A one-dimensional mixture of two Bose gases and one Fermi gas with contact repulsion

Spinless particles fill an infinite line, with ħ = 1, total density 1 and pair potentials λc δ(x − x′). We bound the ground-state energy per particle, E, at λ = 0.05, 0.2, 1 and 2.

Species | Density | Mass | c with A | c with B | c with C
A (boson) | 0.4 | 1 | 6 | 3 | 2
B (boson) | 0.1 | 1 | 3 | 8 | 1
C (fermion) | 0.5 | 1 | 2 | 1 | –

Bounds on E and e(γ) are rounded outwards (lower ones down, upper ones up). Gaps come from the printed numbers.

A Lieb–Liniger gas of density n, inverse mass μ and coupling g has the energy density μn³e(γ)/2, with γ = g/(μn). Here e rises from γ at weak coupling to π²/3, and is enclosed from its integral equation, at the unrounded γ. The lowest state of any symmetry is bosonic, so this is a lower bound for any set of species that share μ and g. Split H into such pieces, where the μ's of those that hold a species add to at most its 1/mass, and the g's of those that hold a pair to at most its λc. The pieces' energies add to a lower bound. Like fermions never meet, so their coupling counts as ∞.

λ | Piece | n | μ | g | γ | e(γ) ≥ | Energy
0.05 | ABC | 1 | 0.022 | 0.05 | 2.27 | 1.1412 | 0.01255
0.05 | AB | 0.5 | 0.51 | 0.1 | 0.392 | 0.29781 | 0.00949
0.05 | AC | 0.9 | 0.018 | 0.05 | 3.09 | 1.3744 | 0.00902
0.05 | A | 0.4 | 0.45 | 0.1 | 0.556 | 0.39957 | 0.00575
0.05 | B | 0.1 | 0.468 | 0.25 | 5.34 | 1.8234 | 0.00043
0.05 | C | 0.5 | 0.96 | ∞ | ∞ | 3.2898 | 0.19739
So E ≥ 0.2346.
0.2 | ABC | 1 | 0.08 | 0.2 | 2.50 | 1.211 | 0.0484
0.2 | AB | 0.5 | 0.49 | 0.4 | 1.63 | 0.9151 | 0.0280
0.2 | AC | 0.9 | 0.068 | 0.2 | 3.27 | 1.420 | 0.0352
0.2 | A | 0.4 | 0.362 | 0.4 | 2.76 | 1.287 | 0.0149
0.2 | B | 0.1 | 0.43 | 1 | 23.3 | 2.793 | 0.0006
0.2 | C | 0.5 | 0.852 | ∞ | ∞ | 3.289 | 0.1751
So E ≥ 0.302.
1 | ABC | 1 | 0.31 | 1 | 3.23 | 1.409 | 0.2184
1 | AB | 0.5 | 0.4 | 2 | 10.0 | 2.310 | 0.0578
1 | AC | 0.9 | 0.26 | 1 | 4.27 | 1.638 | 0.1552
1 | A | 0.4 | 0.03 | 2 | 167 | 3.212 | 0.0031
1 | B | 0.1 | 0.29 | 5 | 172 | 3.214 | 0.0005
1 | C | 0.5 | 0.43 | ∞ | ∞ | 3.289 | 0.0884
So E ≥ 0.523.
2 | ABC | 1 | 0.5 | 2 | 4.00 | 1.584 | 0.396
2 | AB | 0.5 | 0.11 | 4 | 72.7 | 3.116 | 0.021
2 | AC | 0.9 | 0.39 | 2 | 5.70 | 1.876 | 0.267
2 | B | 0.1 | 0.39 | 10 | 256 | 3.239 | 0.001
2 | C | 0.5 | 0.11 | ∞ | ∞ | 3.289 | 0.023
So E ≥ 0.70. Unused coupling: AA 4.

From above, a group of species shares one Lieb–Liniger wavefunction, with μ averaged over its particles and g over its pairs. Groups that overlap are independent, and add the mean field λc n n′ for each two of their species. Separate domains divide the line; n is then the density inside one, and its energy is weighted by its share.

λ | Group | Domain (share) | n | μ | g | γ | e(γ) ≤ | Energy
0.05 | A | 1 (1) | 0.4 | 1 | 0.3 | 0.750 | 0.5103 | 0.01633
0.05 | B | 1 (1) | 0.1 | 1 | 0.4 | 4.00 | 1.585 | 0.00079
0.05 | C | 1 (1) | 0.5 | 1 | ∞ | ∞ | 3.290 | 0.20563
Mean field adds 0.02850, so E ≤ 0.2513.
0.2 | AB | 1 (1) | 0.5 | 1 | 1.024 | 2.05 | 1.067 | 0.0667
0.2 | C | 1 (1) | 0.5 | 1 | ∞ | ∞ | 3.290 | 0.2056
Mean field adds 0.0900, so E ≤ 0.363.
1 | AB | 1 (1) | 0.5 | 1 | 5.12 | 10.2 | 2.328 | 0.1455
1 | C | 1 (1) | 0.5 | 1 | ∞ | ∞ | 3.290 | 0.2056
Mean field adds 0.4500, so E ≤ 0.802.
2 | A | 1 (0.4) | 1 | 1 | 12 | 12.0 | 2.435 | 0.487
2 | B | 2 (0.6) | 1/6 | 1 | 16 | 96.0 | 3.158 | 0.004
2 | C | 2 (0.6) | 5/6 | 1 | ∞ | ∞ | 3.290 | 0.571
Mean field adds 0.167, so E ≤ 1.23.

Method | λ = 0.05 | λ = 0.2 | λ = 1 | λ = 2
E ≥, pieces of one species (0.03 s per λ) | 0.2227 | 0.250 | 0.289 | 0.29
E ≥, pieces of up to two species (0.06 s) | 0.2339 | 0.298 | 0.492 | 0.63
E ≥, pieces of up to three species (0.07 s) | 0.2346 | 0.302 | 0.523 | 0.70
E ≤, all independent | 0.2513 | 0.365 | 0.860 | 1.44
E ≤, one group | 1.6450 | 1.645 | 1.645 | 1.65
E ≤, all apart | 0.4916 | 0.778 | 1.255 | 1.42
E ≤, best grouping | 0.2513 | 0.363 | 0.802 | 1.23
best gap/upper bound | 6.6% | 17% | 35% | 43%